Free energy of the spin-½ Heisenberg ferromagnet in a field on the medial trellis lattice at T = 3

The infinite medial trellis lattice has sites A to E in each cell (x,y). The bonds are A–B, A–B(1,0), A–D(1,−1), A–E(0,−1), B–C, B–C(−1,0), C–D, C–E, D–E, D–E(−1,0) and their translates, where a bare letter means cell 0. Each site has Pauli matrices σ = (X, Y, Z), and H is the sum of −σᵢ·σⱼ over bonds and −Zᵢ over sites. Bound f = −T ln tr e^(−H/T) per site.

Bounds are rounded outwards (lower ones down, upper ones up). Gaps and their scale Δ come from the printed numbers, and Δ is rounded up.

Cover the lattice with copies of a tile of N sites. The product of their Gibbs states gives Nf ≤ −T ln tr e^(−H_tile/T) + ⟨cut bonds⟩ (Gibbs–Bogoliubov). For a lower bound, put bonds related by H's symmetries in one class, and divide each coupling in the tile by the share of its class that the tiles keep. H is then the mean of that tiling's symmetric images, and as f is concave in H, Nf is at least the scaled tile's free energy.

The tile 1 = A, 2 = B, 3 = C, 4 = D, 5 = E has these levels, with Sᶻ = ΣZᵢ/2.
total spin 1/2: the characteristic polynomial has the factor E³ − 5E² − 13E + 25, and the levels are −2.806, 1.388, 3, 6.419, 7
total spin 3/2: the characteristic polynomial has the factor E³ + E² − 13E − 5, and the levels are −3.962, −0.378, 1, 3.340
total spin 5/2: −5
These are without the field, which adds −2 Sᶻ.
With them unrounded, the trace is e^(10/3) + e^(8/3) + e^(2.32) + e^(2) + e^(1.65) + … ≈ 95.30, and the cut bonds add −1.058, so f ≤ −2.9458. Scaling 1–2, 2–3, 3–4, 3–5, 4–5 by 2 makes the trace e^(5) + e^(13/3) + e^(11/3) + e^(3.64) + e^(3) + … ≈ 397.2, so f ≥ −3.5907.

These are the bounds from the most compact tiles found, with times that leave out that search.
N | bonds kept | f ≥ | f ≤ | time
5 | 5 of 10 | −3.5907 | −2.9458 | 0.03 s
10 | 14 of 20 | −3.4413 | −3.1232 | 0.3 s

Now order the sites by y, then x, then letter. Give each a shield, a few earlier sites, and let h be its bonds to earlier sites plus its field. By strong subadditivity, f is at least the mean over sites of ⟨h⟩ − T[S(site and shield) − S(shield)]. Each term alone is at least −T ln λmax(R), where R is e^(−h/T) traced over the site.
A has the earlier neighbours D(1,−1), E(0,−1), and R has eigenvalues 2.112, 2.455, 2.900, 3.377. Its shield then grows by A(−1,0), C(−1,0).
B has the earlier neighbours A, C(−1,0), A(−1,0), and R has eigenvalues 2.187 (×2), 2.611 (×2), 2.946, 3.428, 3.943, 4.492. Its shield then grows by E(−1,0).
C has the earlier neighbour B, and R has eigenvalues 2.187, 2.611. Its shield then grows by E(−1,0), A, D(2,−1).
D has the earlier neighbours C, E(−1,0), and R has eigenvalues 2.112, 2.455, 2.900, 3.377. Its shield then grows by D(−1,0), E(−2,0).
E has the earlier neighbours D, C, and R has eigenvalues 2.112, 2.455, 2.900, 3.377. Its shield then grows by A, E(−1,0).
So −(3/5) ln(3.377 × 4.492 × 2.611 × 3.377 × 3.377) gives f ≥ −3.67. The Markov entropy decomposition instead minimizes that mean over density matrices that agree wherever their images under H's symmetries overlap, with shields grown to k sites. Its gap to the best tiling's f ≤ −3.1232 is given relative to Δ = 1.26, the most that the best lower bound lets f lie below −T ln 2.
k | unknown averages | f ≥ | gap/Δ | time
1 | 48 | −3.4185 | 23% | 0.3 s
2 | 54 | −3.3956 | 22% | 0.3 s
3 | 137 | −3.3625 | 19% | 0.4 s
4 | 596 | −3.3381 | 17% | 2 s

These are some uncertified averages in the density matrices that attain those bounds.
average | k = 1 | k = 2 | k = 4
⟨XX⟩ on A, B | 0.187 | 0.185 | 0.134
⟨ZZ⟩ on A, B | 0.514 | 0.521 | 0.566
⟨XX⟩ on A, D(1,−1) | 0.182 | 0.165 | 0.146
⟨ZZ⟩ on A, D(1,−1) | 0.513 | 0.528 | 0.570
⟨XX⟩ on D, E | 0.182 | 0.164 | 0.139
⟨ZZ⟩ on D, E | 0.518 | 0.537 | 0.562
⟨Z⟩ on A | 0.633 | 0.651 | 0.709
⟨Z⟩ on B | 0.639 | 0.647 | 0.710
⟨Z⟩ on D | 0.643 | 0.668 | 0.703

With translations as the only lattice symmetry, k = 3 gives −3.3674. For comparison, the high-temperature series −T ln 2 − (7/2)T⁻¹ − (6/5)T⁻² + (191/60)T⁻³ is no bound. It is set beside the bounds on f here.
T | k = 3 ≥ | tiles ≤ | series
12 | −8.632 | −8.545 | −8.616
6 | −4.804 | −4.638 | −4.761
3 | −3.363 | −3.123 | −3.262
3/2 | −3.054 | −2.930 | −2.963
3/4 | −3.006 | −2.983 | 0.226